The monomer–dimer gas on a two-dimensional net with coordination 4 and 6

The infinite net has sites A, B and C in each cell (r₁,r₂). The bonds are A–B, A–B(0,−1), A–B(0,1), A–C(−1,0), B–C, B–C(0,−1), B–C(0,1) and their translates, where a bare letter means cell 0. Dimers cover bonds, no two sharing a site, with activity z = 2. Bound the pressure p = lim (ln Z)/N per site.

Bounds are rounded outwards (lower ones down, upper ones up). Gaps and percentages come from the printed numbers.

By Heilmann–Lieb the matching polynomial's roots are real, with squares x ≤ 4(6 − 1) = 20. So p is the mean of g(x) = ½ ln(1 + 2x), whose derivatives alternate in sign. By Godsil, ⟨xᵏ⟩ counts closed walks of length 2k on the tree of self-avoiding paths.

From A or C, the paths of 1, 2, … steps number 4, 18, 60, 226, 758, and the closed walks of 2, 4, … steps 4, 4² + 3×5 + 3 = 34, 4³ + 2×4×18 + 3×5² + 3² + 60 = 352, then 3974 and 47124.
From B, the paths of 1, 2, … steps number 6, 18, 78, 242, 882, and the closed walks of 2, 4, … steps 6, 6² + 6×3 = 54, 6³ + 2×6×18 + 6×3² + 78 = 564, then 6374 and 75516.
With seven rings of 4 bonds per cell, the mean first departs from that on the tree of all non-reversing paths at k = 4: 14378/3 − 8×7/3 = 4774.

For k = 0, 1, …, the moments mₖ = ⟨xᵏ⟩ begin 1, 14/3, 122/3, 1268/3, 4774, 56588, 2076296/3, 25957120/3. The means of (20 − x)xᵏ begin 46/3, 158/3, 1172/3, 11038/3, 38892, 1318984/3.

A Gauss, Radau or Lobatto rule replaces the spectrum by a few weighted nodes with the same moments up to order K, fixing none, one or both ends of x's range as nodes. The others are the roots of a polynomial that is orthogonal under the weight which vanishes at those ends. The rule integrates a Hermite interpolant of g, whose remainder has one sign, so rules with a node at 0 give lower bounds and the others upper bounds.
K = 1: Lobatto gives (23/30) g(0) + (7/30) g(20), so p ≥ 0.433.
   Gauss gives g(14/3), so p ≤ 1.168.
K = 2: Radau gives (85/183) g(0) + (98/183) g(61/7), so p ≥ 0.780.
   Radau gives 0.9256 g(79/23) + (85/1143) g(20) ≈ 0.955 + 0.138, so p ≤ 1.093.
K = 3: Lobatto gives 0.4117 g(0) + 0.5643 g(586/79) + (239/9940) g(20) ≈ 0 + 0.779 + 0.045, so p ≥ 0.824.
   Gauss, from the roots of 85x² − 1048x + 1434, gives 0.6629 g(1.568) + 0.3371 g(10.76) ≈ 0.471 + 0.525, so p ≤ 0.996.
K = 4: Radau, from the roots of 717x² − 11453x + 34865, gives 0.3033 g(0) + 0.4636 g(4.093) + 0.2331 g(11.88) ≈ 0 + 0.514 + 0.374, so p ≥ 0.888.
   Radau, from the roots of 7237x² − 80643x + 92605, gives 0.61507 g(1.3000) + 0.3772 g(9.843) + 0.007694 g(20) ≈ 0.3939 + 0.5714 + 0.0143, so p ≤ 0.980.
K = 5: Lobatto, from the roots of 92605x² − 1374568x + 3726707, gives 0.2808 g(0) + 0.4494 g(3.570) + 0.2674 g(11.27) + 0.002385 g(20) ≈ 0 + 0.471 + 0.422 + 0.004, so p ≥ 0.897.
   Gauss, from the roots of 31727x³ − 619398x² + 2931139x − 1899742, gives 0.4851 g(0.7678) + 0.3422 g(6.223) + 0.17274 g(12.532) ≈ 0.2257 + 0.4446 + 0.2816, so p ≤ 0.952.

Gaps are relative to the last row's midpoint, p ≈ 0.931, and some odd K are skipped.
K | p ≥ | p ≤ | gap/p
6 | 0.916 | 0.948 | 3.4%
7 | 0.919 | 0.939 | 2.1%
8 | 0.925 | 0.938 | 1.4%
10 | 0.9290 | 0.9336 | 0.49%
12 | 0.9303 | 0.9322 | 0.20%
13 | 0.9304 | 0.9317 | 0.14%
These rules and 13 exact moments took 2 s. The Mayer series begins 14/3 − 122/3 + 5072/9 − 9548 ≈ −9020, with growing terms. At K = 8, knowing only x ≤ 40 gives p ≤ 0.938, and having no ceiling p ≤ 0.939, which multiply the gap by 1.0 and 1.1.

The covered share of the sites is ρ = ⟨zx/(1 + zx)⟩. Its derivatives in x alternate too, and the rules without the top node are Padé approximants. These are the first few.
ρ ≤ 14z/(3 + 14z) ≤ 0.9033
ρ ≥ 98z/(21 + 183z) ≥ 0.5064
ρ ≤ (1190z + 4302z²)/(255 + 3144z + 4302z²) ≤ 0.8248
ρ ≥ (10038z + 72868z²)/(2151 + 34359z + 104595z²) ≥ 0.6367
ρ ≤ (444178z + 4800878z² + 5699226z³)/(95181 + 1858194z + 8793417z² + 5699226z³) ≤ 0.7767
K = 13 gives 0.7263 ≤ ρ ≤ 0.7324. The Bethe approximation, which ignores rings, gives p ≈ 0.9294, and that lies 0.11% of p below the lower bound.